Lehmann's bounds on four ¹A₁ levels of Be₃¹⁰⁺ (isosceles triangle with apex angle 120°, R = 1.25 bohr)

Two electrons move in the continuum around fixed nuclei: Be(1) and Be(3) are each a distance R from Be(2), at an angle of 120°, where R = 1.25. In atomic units Ĥ = h₁ + h₂ + 1/r₁₂, with h = −∇²/2 − 4/r_Be(1) − 4/r_Be(2) − 4/r_Be(3). Energies omit the nuclear repulsion, 2·16/1.25 + 16/2.165 ≈ 32.990. The point group is C2v, with Be(1) at (0, 1.08, −0.21), Be(2) at (0, 0, 0.42) and Be(3) at (0, −1.08, −0.21). In the sector ¹A₁ (totally symmetric), the levels are E₀ ≤ E₁ ≤ …, with each multiplet counted once. Enclose the lowest few together.

Energy bounds are rounded outwards (lower ones and ρ down, upper ones up), and certified gaps are rounded up. Heights above E₀ and their percentages come from the printed bounds.

The states of h below −4.63 are counted by the eigenvalues above 1 of its Birman–Schwinger kernel. Expanding that in 1518 Sturmians, with a bound on the rest, shows that eigenvalue number 16 is at most 0.97, so there are only 15: 7×a₁ + 4×b₂ + 3×b₁ + a₂. Gaussian orbitals |i⟩ approximate those, and 5×a₁ + 2×b₁ + 4×b₂ + a₂ more allow for correlation. Bounds on their residuals prove h ≥ Σ eᵢ|i⟩⟨i| − 4.63(1 − P), where P projects on all 27. These are the main ones used below, with their radius about the centre of charge, their mean inverse distance from each kind of centre (which shows where they sit) and their e:

orbital | √⟨r²⟩ | ⟨1/r_Be(1)⟩ | ⟨1/r_Be(2)⟩ | e
1a₁ | 0.637 | 0.93 | 3.62 | −14.570
1b₂ | 1.14 | 2.21 | 0.84 | −13.129
2a₁ | 1.11 | 2.12 | 1.27 | −12.909
3a₁ | 0.949 | 0.94 | 1.23 | −7.927
4a₁ | 1.3 | 0.76 | 1.31 | −6.636

Without repulsion a configuration has its bare energy, the sum of its e. A state with an electron outside P is only known to lie above −14.570 − 4.63 = −19.200, a ceiling on every bound from these orbitals. Bazley's projection restores part of the repulsion: by Cauchy–Schwarz, 1/r₁₂ is at least the operator that is (Q r₁₂ Q)⁻¹ on a set Q of configurations and 0 elsewhere, so that replacement lowers every level.

Alone in Q, a configuration is lifted by 1/⟨r₁₂⟩, which is less than its true ⟨1/r₁₂⟩, while the others stay at their bare energies. The lowest few are:

sector | configuration | bare | ⟨r₁₂⟩ | bare + 1/⟨r₁₂⟩ | ⟨1/r₁₂⟩
¹A₁ | (1a₁)² | −14.570 − 14.570 = −29.140 | 0.6758 | −27.66 | 2.17
¹A₁ | 1a₁ 2a₁ | −14.570 − 12.909 = −27.479 | 1.154 | −26.61 | 1.32
¹A₁ | (1b₂)² | −13.129 − 13.129 = −26.258 | 1.337 | −25.51 | 1.48
¹A₁ | (2a₁)² | −12.909 − 12.909 = −25.818 | 1.336 | −25.07 | 1.40
¹A₁ | 1a₁ 3a₁ | −14.570 − 7.927 = −22.497 | 1.062 | −21.56 | 1.25
¹A₁ | 1a₁ 4a₁ | −14.570 − 6.636 = −21.206 | 1.250 | −20.41 | 1.14
¹A₁ | 2a₁ 3a₁ | −12.909 − 7.927 = −20.836 | 1.327 | −20.08 | 0.984

That projection supplies a ρ ≤ Eₙ. Take the lowest n Ritz functions ψ of K correlated Gaussians, with upper bounds λ and residuals r = (Ĥ − λ)ψ. If their matrix of (Ĥ − x)(Ĥ − ρ) has k negative eigenvalues, then at least k levels lie between x and ρ, so Eₙ₋ₖ > x. That is Lehmann's bound. Even with half its kinetic energy, h is certified to stay above −27. So with T the electrons' kinetic energy and any s > 0, Ĥ + c ≥ (T + s)/2 for c = 54 + s/2. Dividing the product by Ĥ + c gives a weighted bound, in which (ρ + c)μ takes the place of ‖r‖² when x is near λ, for a certified μ ≥ 2⟨r|(T + s)⁻¹|r⟩. For comparison, "one by one" estimates the gap from applying that to single functions from the top down, each taking as its ρ the better of the result for the level above and Bazley's bound on it.

¹A₁ has 12·13/2 (a₁⊗a₁) + 8·9/2 (b₂⊗b₂) + 5·6/2 (b₁⊗b₁) + 2·3/2 (a₂⊗a₂) = 132 configurations. With Q made from the lowest orbitals:

orbitals | size of Q | E₀ ≥ | E₁ ≥ | E₂ ≥ | E₃ ≥ | E₄ ≥
1 | 1 | −27.661 | −27.479 | −26.258 | −25.818 | −22.497
2 | 2 | −27.651 | −27.479 | −25.818 | −25.498 | −22.497
3 | 4 | −27.618 | −26.352 | −25.512 | −24.274 | −22.497
4 | 7 | −27.612 | −26.338 | −25.505 | −24.260 | −21.526
6 | 10 | −27.601 | −26.334 | −25.503 | −24.226 | −21.524
9 | 20 | −27.574 | −26.282 | −25.493 | −24.210 | −21.504
15 | 45 | −27.570 | −26.269 | −25.484 | −24.162 | −21.486
21 | 79 | −27.528 | −26.225 | −25.476 | −24.120 | −21.441
27 | 132 | −27.497 | −26.160 | −25.455 | −23.985 | −21.405

Take n = 4, ρ = −21.405, s = 10 and c = 59. In brackets is each Ritz value's gap to its weighted lower bound, with both rounded outwards:

K | λ₀ | λ₁ | λ₂ | λ₃ | seconds
8 | −27.019 (22.194) | −25.657 (7.026) | −24.961 (6.296) | −22.324 (8.556) | 0.5
16 | −27.288 (1.766) | −25.912 (2.037) | −25.272 (2.280) | −23.581 (3.673) | 1
32 | −27.389 (0.340) | −25.995 (0.370) | −25.379 (0.487) | −23.725 (1.039) | 2.3
64 | −27.408 (0.050) | −26.011 (0.068) | −25.399 (0.075) | −23.752 (0.145) | 6.7
128 | −27.4109 (0.0045) | −26.0142 (0.0056) | −25.4022 (0.0078) | −23.756 (0.018) | 22
256 | −27.41123 (0.00046) | −26.01443 (0.00072) | −25.40250 (0.00081) | −23.7565 (0.0019) | 84

At K = 256, the certified gaps compare with the estimates from the matrix's diagonal alone:

level | ‖r‖²/(ρ − λ) | unweighted gap | μ(ρ + c)/(ρ − λ) | weighted gap | one by one
E₀ | 3.79/6.00623 ≈ 0.63 | 0.64 | 7.20×10⁻⁵·37.595/6.00623 ≈ 0.00045 | 0.00046 | 0.0017
E₁ | 4.16/4.60943 ≈ 0.90 | 0.91 | 8.68×10⁻⁵·37.595/4.60943 ≈ 0.00071 | 0.00072 | 0.0048
E₂ | 4.41/3.99750 ≈ 1.1 | 1.2 | 8.47×10⁻⁵·37.595/3.99750 ≈ 0.00080 | 0.00081 | 0.0018
E₃ | 3.21/2.3515 ≈ 1.4 | 1.4 | 0.000110·37.595/2.3515 ≈ 0.0018 | 0.0019 | 0.0018

level | leading configurations (uncertified) | best enclosure | height above E₀
E₀ | (1a₁)² 75%, 1a₁ 2a₁ 22% | [−27.41169, −27.41123] | —
E₁ | 1a₁ 2a₁ 61%, (1a₁)² 20% | [−26.01515, −26.01443] | [1.39608, 1.39726] (±0.042%)
E₂ | (1b₂)² 45%, (2a₁)² 38% | [−25.40331, −25.40250] | [2.00792, 2.00919] (±0.032%)
E₃ | (2a₁)² 56%, (1b₂)² 39% | [−23.7584, −23.7565] | [3.65283, 3.65519] (±0.032%)